TM gap above band 1 of a centred rectangular photonic crystal of round rods, with plane group c2mm

Light in the plane of an infinite crystal obeys −∇²E = (2πν)² εE, for the field perpendicular to the plane, where ν is 1 over the vacuum wavelength. The cell is spanned by perpendicular vectors of lengths 1 and 1.5, with the extra translation (1/2, 1/2). With centres in fractional coordinates, ε = 12 in a disc of radius 0.16 centred at (0, 0); and ε = 1 elsewhere. Bound max ν₁(k) and min ν₂(k) over the Brillouin zone.

Bounds, including that on |k|, are rounded outwards (lower ones down, upper ones up). So are the percentages that bound gap/midgap, which come from the printed bounds on ν.

Wave vectors are listed in the reciprocal basis, so exp(2πi G·r) is periodic for integers G = (h, j) with h + j even, and |G|² = h² + (4/9)j². The discs fill f = 2×π×0.16²/1.5 ≈ 0.10723 of the cell. So ε has mean 2.180 and Fourier coefficients 11 × f F S, where F = 2J₁(x)/x at x = 2π|G| × radius, and S is the mean of exp(−2πi G·r) over the centres. These are the first few, with each entry calculated from unrounded values:

G | G² | x | F | S | coefficient
(1, 1) | 13/9 | 1.21 | 0.828 | 1 | 0.977
(0, 2) | 16/9 | 1.34 | 0.792 | 1 | 0.934
(2, 0) | 4 | 2.01 | 0.573 | 1 | 0.676
(1, 3) | 5 | 2.25 | 0.488 | 1 | 0.576
(2, 2) | 52/9 | 2.42 | 0.428 | 1 | 0.504
(0, 4) | 64/9 | 2.68 | 0.334 | 1 | 0.394
(3, 1) | 85/9 | 3.09 | 0.197 | 1 | 0.233

Write [g] for a function's matrix in the kept plane waves. Ritz's method, with [ε], gives upper bounds. By Cauchy–Schwarz, multiplication by a positive g is at least the operator that is [1/g]⁻¹ on those waves and 0 on the rest. Apply that to g = c − ε, with a constant c > 12. The omitted waves then decouple and see ε = c. So replacing [ε] by c − [1/g]⁻¹ gives lower bounds, so long as each omitted wave has |k + G|² ≥ cν².

For example, at k = (1/2, 1/2) keep the two waves with |k + G|² = 13/36, the next having 1.25. The better standing wave puts 0.1072 + 0.0888 of its square in the discs, so ν₁² ≤ (13/36)/(0.1960×12 + 0.8040×1), or ν₁ ≤ 0.339. For ν = 0.259, c ≈ 18.63, and the replacement's larger eigenvalue is c − 1/(0.1960×0.15083 + 0.8040×0.056721) ≈ 5.326, at most |k|²/ν² ≈ 5.383. So ν₁ ≥ 0.259 there.

Symmetry and time reversal leave 1/4 of the zone, a quadrilateral with corners Γ = (0, 0), (0, 1), (13/18, 0) and (5/18, 1). There |k| ≤ 0.7223, so c = (least omitted |G| − 0.7223)²/0.68², rounded down, serves up to ν = 0.68. Where a coarse search puts the edges:

waves | next G² | c | ν₁ at (5/24, 1) | ν₂ at (1/2, 1/2) | time
17 | 64/9 | 8.17 | ≤ 0.327, no lower bound | ≤ 0.529, no lower bound | 4 ms
43 | 20 | 30.4 | [0.3167, 0.3234] | [0.508, 0.519] | 9 ms
133 | 541/9 | 106 | [0.32225, 0.32315] | [0.5163, 0.5177] | 38 ms
347 | 149 | 285 | [0.32291, 0.32311] | [0.51719, 0.51749] | 0.3 s

With 347 waves, the symmetry points and corners have:

k | vacuum ν² | ν₁ | ν₂
Γ | 0, 13/9 (×4) | [0.000, 0.001] | [0.636, 0.637]
(1/2, 1/2) | 13/36 (×2) | [0.300, 0.301] | [0.517, 0.518]
(0, 1) | 4/9 (×2) | [0.319, 0.320] | [0.551, 0.552]
(13/18, 0) | 0.52 (×3) | [0.322, 0.323] | [0.583, 0.584]

The quadratic form is convex in k. So on a triangle, the top Ritz value in the centre's lowest state is greatest at a corner, and bounds ν₁ from above. Five triangles give ν₁ ≤ 0.3938:

corners | its ν there
Γ, (0, 1), (5/18, 1) | 0.1699, 0.3680, 0.3938
Γ, (13/36, 0), (1/2, 1/2) | 0.0713, 0.2293, 0.3714
Γ, (1/2, 1/2), (5/36, 1/2) | 0.0710, 0.3715, 0.2294
(5/36, 1/2), (1/2, 1/2), (5/18, 1) | 0.2688, 0.3153, 0.3562
(13/36, 0), (13/18, 0), (1/2, 1/2) | 0.2676, 0.3550, 0.3159

For ν₂, take the lower-bound form, replace it by its tangent in k at the centre, and add a large penalty, of rank one, on its own lowest state there. The least eigenvalue is then at most ν₂², and concave in k, so it's least at a corner. Five triangles give ν₂ ≥ 0.4589:

corners | its ν there
Γ, (0, 1), (5/18, 1) | 0.4690, 0.4985, 0.5156
Γ, (1/4, 1/4), (5/36, 1/2) | 0.6130, 0.5648, 0.5584
Γ, (13/18, 0), (1/2, 1/2) | 0.4997, 0.5091, 0.4589
(5/36, 1/2), (1/2, 1/2), (5/18, 1) | 0.5334, 0.4788, 0.5469
(1/4, 1/4), (1/2, 1/2), (5/36, 1/2) | 0.5617, 0.4663, 0.5581

Now bisect the worst cell repeatedly, each half keeping its parent's bound if that is better.

triangles | max ν₁ ≤ | min ν₂ ≥ | gap/midgap ≥ | time
2 + 2 | 0.4130 | 0.4434 | 7.0% | 0.2 s
5 + 5 | 0.3938 | 0.4589 | 15.2% | 0.6 s
20 + 20 | 0.3367 | 0.5072 | 40.4% | 2.4 s
80 + 80 | 0.3235 | 0.5171 | 46.0% | 8.6 s
240 + 80 | 0.3233 | 0.5171 | 46.1% | 13 s

So 0.3233 < ν < 0.5171 has no TM mode. Conversely ν₁ ≥ 0.3231 at (15/64, 1) and ν₂ ≤ 0.51749 at (1/2, 1/2), which encloses both edges and limits the ratio to 46.3%. Before rounding, the cutoff's uncertainty in those two levels makes up nearly all of the enclosures' combined width. Those two Ritz states hold 91% and 41% of their electric energy where ε = 12.

TE modes fill this gap: band 1 runs from 0 at Γ to above 0.589 at (13/18, 0).

With 149 waves and other sizes:

radius | max ν₁ | min ν₂
0.13 | [0.362, 0.366] | [0.561, 0.564]
0.15 | [0.333, 0.337] | [0.532, 0.535]
0.17 | [0.310, 0.314] | [0.497, 0.500]
0.19 | [0.292, 0.295] | [0.461, 0.464]

Raising ε anywhere lowers every frequency, so 0.366 < ν < 0.461 stays free of TM modes even if each radius errs independently by up to 0.03.